Eight s and d bosons between the U(5), O(6) and SU(3) limits: the lowest L = 2 level

In the interacting boson model of a nucleus, eight bosons occupy one s and five d states. With n_d the number of d bosons, d̃_m = (−1)^m d_(−m) and T_k = [d† × d̃] coupled to rank k,
H = 40 n_d − Q·Q, Q = d†s + s†d̃ − 0.4 (√7/2) T₂,
in units of the quadrupole strength. Bound E, the lowest energy with angular momentum L = 2.

After allowing for any numerical error, bounds are rounded outwards (lower ones down, upper ones up), and gaps come from the printed numbers. In the pair matrices, diagonal elements are rounded down, and the others away from zero.

Q = 0.6 Q′ + 0.4 Q″ mixes generators of O(6) and SU(3), so Q·Q = 0.6 Q′·Q′ + 0.4 Q″·Q″ − 0.42 T₂·T₂. In the labels σ of O(6) and τ of O(5), Q′·Q′ = σ(σ + 4) − τ(τ + 3), while Q″·Q″ = C/2 − 3L(L + 1)/8 with the SU(3) Casimir C = λ² + μ² + λμ + 3λ + 3μ, and T₂·T₂ = [4n_d(n_d + 5) − 4τ(τ + 3) + L(L + 1)]/14. So at L = 2, H = f − 0.6 σ(σ + 4) − 0.2 C, with f = 40.6 n_d + 0.12 n_d² + 0.48 τ(τ + 3) + 1.08, and E is at least the sum of the parts' minima. This L allows τ = 1, 2, 4, 5, 7, … with n_d = τ, τ + 2, …, and f is least at n_d = 1, τ = 1. With σ ≤ 8 and C ≤ 16·19 (at λ = 16, μ = 0), E ≥ 43.72 − 57.6 − 60.8 ≥ −74.68. The first two parts both conserve τ, and together are tridiagonal in n_d, since σ(σ + 4) = 8·12 − P†P with P = d̃·d̃ − s². At τ = 1 the diagonal is (11.32, 88.68, 176.6, 275.08) and the off-diagonal −0.6·(√588, √720, √396), with no eigenvalue below 8.62. Next, τ = 2 has none below 45.64, τ = 4 none below 127.24 and τ = 5 none below 171.62, nor do the remaining τ. So E ≥ 8.62 − 60.8 ≥ −52.18.

H is also a sum over 28 pairs, once one-body terms are shared among 7 partners. On the pair states (s², d²) of spin 0, (sd, d²) of spin 2 and d² of spin 4, the pair Hamiltonian, rounded so that its lowest eigenvalues can only fall, is [−1.4286, −4.4722; −4.4722, 10.5028], [2.8171, 1.4967; 1.4967, 11.1828] and 10.9028, with lowest eigenvalues ≥ −2.9188, 2.5573 and 10.9028. So E ≥ 28·(−2.9188) ≥ −81.73. Fixing ⟨L·L⟩ = 6 gives −53.02. That optimum is no state, since its unrounded moments give ⟨|d†s − s†d̃|²⟩ ≈ −1.4 and ⟨T₃·T₃⟩ ≈ −0.93.

Squares of one-body operators can't be negative, so they can be subtracted from H first, as can any multiple of L·L − 6, which vanishes in this sector. The best choice, rounded, is O₁†·O₁ + 1.217 (L·L − 6), with O₁ = −0.36 d†s + 1.68 s†d̃ + 0.13 (√7/2) T₂. The pair matrices become [−1.353, −1.7674; −1.7674, 22.4073], [−1.4173, 1.1757; 1.1757, 15.8571] and −1.4904, with lowest eigenvalues ≥ −1.4838, −1.497 and −1.4904. So E ≥ 28·(−1.497) ≥ −41.92. Unrounded, the bound is −41.57. Reoptimized, it falls to −49.02 without the squares of rank 2, while any other one kind can be left out to these digits.

The lowest L = 2 states of the three symmetry limits, and diagonalization (95 states), give upper bounds. The relaxations' moments are uncertified.
source | bound on E | ⟨n_d⟩ | ⟨n_d²⟩ | ⟨Q·Q⟩
U(5) vibrator | ≤ −10.27 | 1.00 | 1.00 | 50.28
O(6) γ-soft rotor | ≤ 39.15 | 3.33 | 13.25 | 94.19
SU(3) rotor | ≤ 100.99 | 5.04 | 27.40 | 100.79
diagonalization | ≤ −19.12 | 1.24 | 1.99 | 68.86
with squares (30 ms) | ≥ −41.57 | 0.43 | 2.01 | 58.70
pairs and L·L (20 ms) | ≥ −53.02 | 0.61 | 4.87 | 77.36
So −41.57 ≤ E ≤ −19.12, with the lower bound from the unrounded squares, which aren't printed. Relative to the quadrupole energy 68.86, the gaps are 81% for the separate Casimirs, 48% for the tridiagonal bound, 49% for pairs with ⟨L·L⟩ fixed and 33% with squares. Those last two fix only the mean of L·L, and mixing 3/136 of the true L = 16 level into the L = 0 one meets that at the energy (3/136)·305.28 + (133/136)·(−48.64) ≈ −40.83, which no positivity condition could exclude.

Two lower bounds and the upper bound, for even L up to 8:
L | tridiagonal | with squares | E ≤
0 | −87.57 | −48.85 | −48.64
2 | −52.18 | −41.57 | −19.12
4 | −12.64 | −24.51 | 14.98
6 | 30.90 | 2.34 | 53.47
8 | 78.32 | 39.34 | 96.15
E(2) − E(0) lies between 7.07 and 29.73, and the ratio [E(4) − E(0)]/[E(2) − E(0)] between 1.21 and 9.00.